Delsarte–Yudin bounds for 31 particles on the sphere S⁴ with the harmonic contact repulsion max(0, 1 − r/1.4)²

N = 31 classical particles lie on the unit sphere in ℝ⁵, and r is the chord between two. The energy E sums max(0, 1 − r/1.4)² over all 465 pairs, and E₀ is its minimum. Particles may coincide.

Bounds are rounded outwards (lower ones down, upper ones up). Gaps and the slack on the trial come from the printed bounds.

Write max(0, 1 − r/1.4)² as f(t), with t = x·y = 1 − r²/2. The zonal polynomials of S⁴ are P₁ = t, P₂ = (5t² − 1)/4, P₃ = (7t³ − 3t)/4, P₄ = (21t⁴ − 14t² + 1)/8, P₅ = (33t⁵ − 30t³ + 5t)/8, … By the addition theorem, each structure factor S_k = 1 + (2/31) Σ_pairs P_k(t) is a sum of squares. For h = Σ c_k P_k,
E = 480.5 c₀ − 15.5 h(1) + Σ_pairs (f − h) + 15.5 Σ_(k≥1) c_k S_k,
so E₀ ≥ 480.5 c₀ − 15.5 h(1) if h ≤ f and c₁, c₂, … ≥ 0. Numerically f = 0.0396 + 0.133 P₁ + 0.199 P₂ + 0.174 P₃ + 0.0939 P₄ + 0.0414 P₅ + 0.0372 P₆ + 0.0410 P₇ + 0.0278 P₈ + … No coefficient with 1 ≤ k ≤ 20 is below −10⁻⁵.

Linear programs find h, and interval arithmetic proves h ≤ f. The dual optimum (uncertified) gives a particle w partners at each contact point t, and its first negative S_k shows the least degree worth trying next. Up to degree 1 nothing beats h = 0 noticeably.
degree | t (w) with w ≥ 0.01 | f(t) | lower bound | next S_k ≤ −0.002 (k ≤ 20) | seconds
2 | −1 (4.7), 0.145 (25.3) | 0, 0.004 | 1.70 | S₃ = −6.3 | 0.08
3 | −0.498 (13.3), 0.338 (16.7) | 0, 0.032 | 8.17 | S₄ = −1.6 | 0.05
4 | −1 (0.57), −0.484 (11.6), 0.2 (13.5), 0.559 (4.4) | 0, 0, 0.009, 0.108 | 9.375 | S₇ = −0.92 | 0.05
7 | −0.89 (1.1), −0.46 (11.1), 0.184 (12.3), 0.531 (5.4) | 0, 0, 0.008, 0.095 | 9.424 | – | 0.05

The best of 300 descents has, numerically, 31 inequivalent sites, with t from −0.947 to 0.636. Its S_k start 0.00016, 0.0011, 0.00098, 0.017, 1.4, 1.9, 0.61, 0.77. Its verified energy gives 9.424 ≤ E₀ ≤ 9.607. Random positions average 18.422, so the correlation energy (the amount that the upper bound saves) is 8.815. Relative to the correlation energy, the gap is 90% at degree 2, 16% at 3, 2.6% at 4 and 2.1% at 7.

A short certificate is exactly
h = 0.037054 + 0.12504 P₁ + 0.18137 P₂ + 0.14124 P₃ + 0.05127 P₄ + 0.00475 P₇,
with h ≤ f proved on 22 subintervals. It has h(1) = 0.540724 against f(1) = 1, so E₀ ≥ 9.423. Its slack on the trial is 0.184. From unrounded values, the S_k supply 34.9% of that, including S₄ (7.3%) and S₇ (24.6%). The table shares out the rest, assigning the trial's pairs to the nearest local minimum of f − h.
t | P₁, P₂, P₃, P₄, P₇ | f | h | pairs | share of slack
−0.89 | −0.89, 0.74, −0.566, 0.386, 0.038 | 0 | −0.000003 | 26 | 4.0%
−0.46 | −0.46, 0.015, 0.175, −0.128, −0.061 | 0 | −0.000003 | 172 | 26.6%
0.184 | 0.184, −0.208, −0.127, 0.069, −0.066 | 0.007657 | 0.007653 | 169 | 26.0%
0.531 | 0.531, 0.102, −0.136, −0.16, 0.083 | 0.094994 | 0.094994 | 98 | 8.5%

The same h gives E₀ ≥ 0.018527N² − 0.270362N for every N.
N | lower | upper
29 | 7.740 | 7.906
30 | 8.563 | 8.734
31 | 9.423 | 9.607
32 | 10.320 | 10.502
33 | 11.253 | 11.444